Three-spin clusters in a Heisenberg magnet on an infinite decorated chain of three sites per cell

Site i has spin sᵢ and spin vector Sᵢ (ħ = 1). H is the sum of h over all shifts of the site numbers by multiples of 3. Enclose the ground-state energy per cell, e₀, for
  (a) h = 2S₁·S₂ + 4S₁·S₃ + S₂·S₅ + 2S₂·S₆, with all spins 1/2
  (b) h = S₁·S₂ + 4S₁·S₃ + S₂·S₅ + 2S₂·S₆, with all spins 1/2
  (c) h = 2S₁·S₂ + S₁·S₃ − S₂·S₅ − S₂·S₆, with all spins 1/2
  (d) h = 3S₁·S₂ + 6S₁·S₃ + S₂·S₅ + 3S₂·S₆, with all spins 1/2

Bounds are rounded outwards (lower ones down, upper ones up). Percentages come from the rounded numbers as printed.

(a) Giving each term its own lowest eigenvalue, e₀ ≥ −27/4. On the doublets of three spins ½, the swaps 2Sᵢ·Sⱼ + ½ act as reflections in mirrors 60° apart. So a cluster with couplings u, v, w has the levels −(u + v + w)/4 ± R/2, with R² = u² + v² + w² − uv − uw − vw, and a quartet at (u + v + w)/4. Translates of a term count as the same term. Split h into these parts:
  2S₁·S₂ + 2S₁·S₃ has R² = 4 + 4 − 4 = 4, minimum −2
  2S₂·S₆ + 2S₄·S₆ has R² = 4, minimum −2
  (1/2)S₂·S₅ + (1/2)S₅·S₈ has R² = 1/4 + 1/4 − 1/4 = 1/4, minimum −1/2
The shared terms add up: 2 + 2 = 4 for S₁·S₃; 1/2 + 1/2 = 1 for S₂·S₅. So e₀ ≥ −9/2 = −4.5.

For an upper bound, take the state, repeated every six sites, with
  S₅ + S₆ (spin 1) and S₂ + S₄ (spin 1) coupled to spin 0, with scalar product −2
  the singlet S₁·S₃ = −3/4
In a group of sites at its largest spin p, Sᵢ acts as sᵢ/p times the group's spin, and an inner bond gives sᵢsⱼ. A bond between separate factors of the state gives ⟨Sᵢᶻ⟩⟨Sⱼᶻ⟩. Two cells give e₀ ≤ [4·(−3/4) − 1/2 + 2·(−1/2) + 2·(−1/2) + 4·(−1/2)]/2 = −15/4 = −3.75.

Hence −4.5 ≤ e₀ ≤ −3.75, a gap of 20% of the trial energy's depth below the spectrum's mean (at 0). A ring of 12 sites gives −4.083 (uncertified).

(b) Term by term, e₀ ≥ −6. Split h into these parts:
  S₁·S₂ + (4/3)S₁·S₃ has R² = 1 + 16/9 − 4/3 = 13/9, minimum −7/12 − √13/6
  2S₂·S₆ + (8/3)S₄·S₆ has R² = 4 + 64/9 − 16/3 = 52/9, minimum −7/6 − √13/3
  (1/2)S₂·S₅ + (1/2)S₅·S₈ has R² = 1/4, minimum −1/2
Here 4/3 + 8/3 = 4 for S₁·S₃; 1/2 + 1/2 = 1 for S₂·S₅. So e₀ ≥ −9/4 − √13/2 ≥ −4.0528.

For an upper bound, take the state, repeated every six sites, with
  S₅ + S₆ (spin 1) and S₂ + S₄ (spin 1) coupled to spin 0, with scalar product −2
  the singlet S₁·S₃ = −3/4
Two cells give e₀ ≤ [4·(−3/4) − 1/2 + 2·(−1/2) − 1/2 + 4·(−1/2)]/2 = −7/2 = −3.5.

Hence −4.0528 ≤ e₀ ≤ −3.5, a gap of 16% of the trial energy's depth below the spectrum's mean (at 0). A ring of 12 sites gives −3.833.

(c) Term by term, e₀ ≥ −11/4. Split h into these parts:
  (4/3)S₁·S₂ + S₁·S₃ has R² = 16/9 + 1 − 4/3 = 13/9, minimum −7/12 − √13/6
  (1/3)S₁·S₂ − S₂·S₅ has R² = 1/9 + 1 + 1/3 = 13/9, minimum 1/6 − √13/6
  (1/3)S₁·S₂ − S₂·S₆ has R² = 13/9, minimum 1/6 − √13/6
Here 4/3 + 1/3 + 1/3 = 2 for S₁·S₂. So e₀ ≥ −1/4 − √13/2 ≥ −2.0528.

For an upper bound, take the state, repeated every three sites, with
  S₁ and S₂ + S₃ (spin 1) coupled to spin 1/2 up, with scalar product −1 and ⟨S₁ᶻ⟩ = −1/6, ⟨S₂ᶻ⟩ = ⟨S₃ᶻ⟩ = 1/3
The moments follow from a rule: if spins p and q are coupled to total spin S with Sᶻ = S, the first has the mean z component [S(S+1) + p(p+1) − q(q+1)]/(2S + 2). This gives ⟨h⟩ = 2·(−1/2) − 1/2 − (1/3)·(1/3) − (1/3)·(1/3) = −31/18 ≤ −1.7222.

Hence −2.0528 ≤ e₀ ≤ −1.7222, a gap of 19% of the trial energy's depth below the spectrum's mean (at 0). A ring of 12 sites gives −1.850.

(d) Term by term, e₀ ≥ −39/4. Split h into these parts:
  3S₁·S₂ + 3S₁·S₃ has R² = 9 + 9 − 9 = 9, minimum −3
  3S₂·S₆ + 3S₄·S₆ has R² = 9, minimum −3
  (1/2)S₂·S₅ + (1/2)S₅·S₈ has R² = 1/4 + 1/4 − 1/4 = 1/4, minimum −1/2
Here 3 + 3 = 6 for S₁·S₃; 1/2 + 1/2 = 1 for S₂·S₅. So e₀ ≥ −13/2 = −6.5.

For an upper bound, take the state, repeated every six sites, with
  S₂ + S₄ (spin 1) and S₅ + S₆ (spin 1) coupled to spin 0, with scalar product −2
  the singlet S₁·S₃ = −3/4
Two cells give e₀ ≤ [6·(−3/4) − 1/2 + 3·(−1/2) + 3·(−1/2) + 6·(−1/2)]/2 = −11/2 = −5.5.

Hence −6.5 ≤ e₀ ≤ −5.5, a gap of 18% of the trial energy's depth below the spectrum's mean (at 0). A ring of 12 sites gives −5.943.